Weighted cluster bounds for the mass-imbalanced Hubbard model on a chain with four-rings and four sites per cell at n = 3/8

Spin-½ electrons move on an infinite one-dimensional lattice with sites A, B, C and D in each cell. Each cell's bonds, with the far end's cell offset in brackets, are of four types:
  α: A–D
  β: B–C, C–B(1)
  γ: B–D
  δ: B–D(1), D–B(1)
Coordination numbers are 1 for A, 5 for B, 2 for C, and 4 for D.

  H = Σ_bonds [−t↑ T↑_ij − t↓ T↓_ij] + Σ_sites U d_i,

with T↑_ij = c†_i↑ c_j↑ + h.c., T↓_ij = c†_i↓ c_j↓ + h.c., n_i = n_i↑ + n_i↓ and d_i = n_i↑ n_i↓. Here t↑ = 1, t↓ = 0.8 and U = 16. There are n = 3/8 electrons per site, or 3/2 per cell, with any magnetization, and e is the ground-state energy per site. How well do clusters of 2 to 7 sites bound e from below?

Bounds are rounded outwards (lower ones down, upper ones up), and levels are rounded down unless marked “about”. Unless stated otherwise, gaps and percentages come from the printed numbers.

Single bonds. Sharing each site's terms equally among its bonds writes H − μ Σ n_i, with μ = −2, as a sum of two-site operators h.
  α, 1 per cell (1 = A, 2 = D): h = −T↑_12 − 0.8 T↓_12 + 16 d_1 + 4 d_2 + 2 n_1 + 0.5 n_2. With N = 0 to 4 electrons the lowest levels are 0, 0, 1.8864, 13.75 − 0.25√745 ≥ 6.9263 and 25.
  β, 2 per cell (1 = B, 2 = C): h = −T↑_12 − 0.8 T↓_12 + 3.2 d_1 + 8 d_2 + 0.4 n_1 + n_2. The levels are 0, 0.7 − 0.1√109 ≥ −0.3441, 0.7282, 7.7 − 0.1√829 ≥ 4.8207 and 14.
  γ, 1 per cell (1 = B, 2 = D): h = −T↑_12 − 0.8 T↓_12 + 3.2 d_1 + 4 d_2 + 0.4 n_1 + 0.5 n_2. The levels are 0, 0.45 − 0.05√401 ≥ −0.5513, 0.1458, 4.95 − 0.05√481 ≥ 3.8534 and 9.
  δ, 2 per cell (1 = B, 2 = D): the same h as γ.
A cell has ⟨Σ n_i⟩ = 1.5, so e ≥ [0 + 2 × (−0.3441) − 0.5513 + 2 × (−0.5513) − 2 × 1.5]/4 ≥ −1.3356.

Upper bounds come from trial states. Uncorrelated sites, filled at random so as to minimize just the on-site terms, have energy 0. A Hartree–Fock state (local spins up to 0.23, a net spin of 0.19 per site) gives e ≤ −0.6359. Matrix-product states of bond dimension 16, 40 and 100 give e ≤ −0.6541, −0.6642 and −0.6676, the last with Sᶻ = 1/2 per cell. A gap is the distance from a lower bound to −0.6676, relative to the energy 0.6676 gained over the uncorrelated sites.

Anderson's clusters. Averaging a ground state over the lattice's symmetries keeps its energy and gives equivalent terms equal means. So if a cluster operator h has the same total coefficient, for each type of term, as one cell of H − μ Σ n_i, then 4e − 1.5μ = ⟨h⟩, which is at least the lowest level λ of h over all sectors of particle number and Sᶻ. Each bound has its own best μ, and a cluster's means refer to a mixture of the lowest states of h with the right density. Several clusters (I, II, …) may share h, and then their λ add. In equal sharing, each of them counts once for every symmetric copy that it has per cell. The table gives the lower bound on e when each total is shared equally, and when the shares are optimized. Sites are named by position, so B1 is site B of cell 1.
row | sites | shape | bonds | largest sector | equal weights | optimized | gap | seconds
(a) | A0 B0 D0; B0 C0 D1 | path; path | 1α 1γ; 1β 1δ | 9 | −1.1021 | −1.0804 | 62% | 0.2
(b) | B0 C0 D0 B1; A0 B0 C0 D0 | 4-ring; path | 2β 1γ 1δ; 1α 1β 1γ | 36 | −1.0563 | −0.9839 | 47% | 0.4
(c) | B0 C0 D0 B1; A0 B0 D0 B1 | 4-ring; star | 2β 1γ 1δ; 1α 1γ 1δ | 36 | −1.0157 | −0.9697 | 45% | 0.4
(d) | A0 B0 C0 D0 B1 | 4-ring, one dangling site | 1α 2β 1γ 1δ | 100 | −0.9624 | −0.9531 | 43% | 0.3
(e) | A0 B0 C0 D0 B1 D1 | three 4-rings, one dangling site | 1α 2β 2γ 2δ | 400 | −0.8735 | −0.8635 | 29% | 0.8
(f) | B0 C0 A1 B1 D1 B2 | 4-ring, two dangling sites | 1α 2β 1γ 2δ | 400 | −0.8722 | −0.8647 | 30% | 0.8
(g) | A0 B0 C0 D0 A1 B1 D1 | three 4-rings, two dangling sites | 2α 2β 2γ 2δ | 1225 | −0.8542 | −0.8542 | 28% | 0.9
(h) | B0 C0 A1 B1 C1 D1 B2 | two 4-rings, one dangling site | 1α 4β 1γ 2δ | 1225 | −0.8183 | −0.7990 | 20% | 2

Number the sites as listed, from 1. Row (a) has bonds α 13, γ 23 in I and β 12, δ 13 in II. Its optimized weights, at μ = −0.62, round to
  h on I = −0.8 T↓_13 − 0.8 T↓_23 − T↑_13 − T↑_23 + 16 d_1 + 3.12 d_2 + 5.76 d_3 + 0.62 n_1 − 0.1 n_2 + 0.51 n_3.
  h on II = −1.6 T↓_12 − 1.6 T↓_13 − 2 T↑_12 − 2 T↑_13 + 12.88 d_1 + 16 d_2 + 10.24 d_3 + 0.72 n_1 + 0.62 n_2 + 0.11 n_3.
With 0, 1, 2, … electrons the lowest levels are about 0.00, −1.088, −1.083, 0.13, 3.46, 10.22, 26.94 on I; 0.00, −2.304, −2.304, 0.01, 10.14, 24.29, 42.02 on II. The proved minima give e ≥ [−1.0879 − 2.3045 − 0.62 × 1.5]/4 = −1.0806. A separate certificate, not shown, has less rounded coefficients, and its own minima over all particle numbers give −1.0804.

Row (d) has bonds α 14, β 23 35, γ 24, δ 45. Its optimized weights, at μ = −0.59, round to
  h = −0.8 T↓_14 − 0.36 T↓_23 − 1.24 T↓_35 − 0.8 T↓_24 − 1.6 T↓_45 − T↑_14 − 0.7 T↑_23 − 1.3 T↑_35 − T↑_24 − 2 T↑_45 + 16 d_1 + 4.57 d_2 + 11.43 d_5 + 16 d_3 + 16 d_4 + 0.59 n_1 + 0.59 n_5 + 0.59 n_3 + 0.59 n_4.
The levels are about 0.00, −2.29, −2.927, −2.53, −1.44, 0.83, 5.63, 17.67, 33.69, 50.58, 68.72. The proved minimum gives e ≥ [−2.9274 − 0.59 × 1.5]/4 = −0.9531.

Row (e) has bonds α 14, β 23 35, γ 24 56, δ 26 45. Its optimized weights, at μ = −0.62, round to
  h = −0.8 T↓_14 − 0.69 T↓_23 − 0.91 T↓_35 − 0.44 T↓_24 − 0.36 T↓_56 − 0.43 T↓_26 − 1.17 T↓_45 − T↑_14 − 0.82 T↑_23 − 1.18 T↑_35 − 0.57 T↑_24 − 0.43 T↑_56 − 0.66 T↑_26 − 1.34 T↑_45 + 16 d_1 + 6.19 d_2 + 9.81 d_5 + 16 d_3 + 11.38 d_4 + 4.62 d_6 + 0.62 n_1 + 0.16 n_2 + 0.46 n_5 + 0.62 n_3 + 0.63 n_4 − 0.01 n_6.
The levels are about 0.00, −1.80, −2.525, −2.523, −1.95, −0.78, 1.22, 5.82, 12.43, 22.54, 35.21, 52.02, 68.96. The proved minimum gives e ≥ [−2.5246 − 0.62 × 1.5]/4 ≥ −0.8637. A separate certificate with less rounded coefficients gives −0.8635.

Row (h) has bonds α 36, β 12 24 45 57, γ 46, δ 16 67. In its certificate, at μ = −0.47, h is the sum over rows of the coefficient times the average of the operators.
operators | equal share | mean at equal shares (uncertified) | optimized coefficient, rounded
T↑_ij on β bonds, total −2:
  T↑_12, T↑_57 | 1/2 | 0.60 | −0.75
  T↑_24, T↑_45 | 1/2 | 0.22 | −1.25
T↓_ij on β bonds, total −1.6:
  T↓_12, T↓_57 | 1/2 | 0.16 | −0.75
  T↓_24, T↓_45 | 1/2 | 0.30 | −0.85
d_i on B, total 16:
  d_1, d_7 | 2/3 | 0.01 | 9.4
  d_4 | 1/3 | 0.01 | 6.6
n_i on B, total 0.47:
  n_1, n_7 | 2/3 | 0.50 | 0.23
  n_4 | 1/3 | 0.49 | 0.24
The terms that leave no choice add −T↑_36 − 0.8 T↓_36 − T↑_46 − 0.8 T↓_46 − 2(T↑_16 + T↑_67)/2 − 1.6(T↓_16 + T↓_67)/2 + 16 d_3 + 16(d_2 + d_5)/2 + 16 d_6 + 0.47 n_3 + 0.47(n_2 + n_5)/2 + 0.47 n_6.
The levels are about 0.00, −1.81, −2.490, −2.494, −2.41, −1.88, −0.91, 0.65, 5.36, 10.63, 17.42, 25.70, 34.39, 50.16, 67.76. The proved minimum gives e ≥ [−2.4939 − 0.47 × 1.5]/4 ≥ −0.7998. A separate certificate with less rounded coefficients gives −0.7990. Equal weights let ⟨T↑_12⟩ exceed ⟨T↑_24⟩ by 0.38, and the optimum brings both to about 0.35.

Reweighting (h) gains 0.0193, or 13% of its gap at equal weights. By the unrounded bounds of separate runs, reweighting only T↑_ij gives 87% of that gain, only T↓_ij gives 23%, only d_i gives 2% and only n_i gives under 1%. Reweighting all but T↑_ij gives 27%, all but T↓_ij gives 89%, all but d_i gives 98% and all but n_i gives 98%.

The gap 0.1314 of (h) splits among the terms of H by the difference of their uncertified means:
term | coefficient per site | mean in the bound | in the best trial state | part of the gap
T↑_ij on α bonds | −0.25 | 0.33703 | 0.57696 | −0.0600
T↓_ij on α bonds | −0.2 | 0.21051 | 0.05816 | 0.0305
T↑_ij on β bonds | −0.5 | 0.34582 | 0.36721 | −0.0107
T↓_ij on β bonds | −0.4 | 0.22961 | 0.12831 | 0.0405
T↑_ij on γ bonds | −0.25 | 0.34608 | 0.25994 | 0.0215
T↓_ij on γ bonds | −0.2 | 0.29935 | 0.12790 | 0.0343
T↑_ij on δ bonds | −0.5 | 0.37639 | 0.32367 | 0.0264
T↓_ij on δ bonds | −0.4 | 0.30424 | 0.11088 | 0.0773
d_i on A | 4 | 0.00016 | 0.00006 | −0.0004
d_i on B | 4 | 0.00582 | 0.00270 | −0.0125
d_i on C | 4 | 0.00082 | 0.00046 | −0.0014
d_i on D | 4 | 0.00532 | 0.00176 | −0.0142
These approximate parts add up to 0.1313.

Result: −0.7990 ≤ e ≤ −0.6676, a gap of 20%. The lower bound comes from the separate certificate for row (h). The best mean-field energy found, −0.6359, is too high by 0.0317 to 0.1631.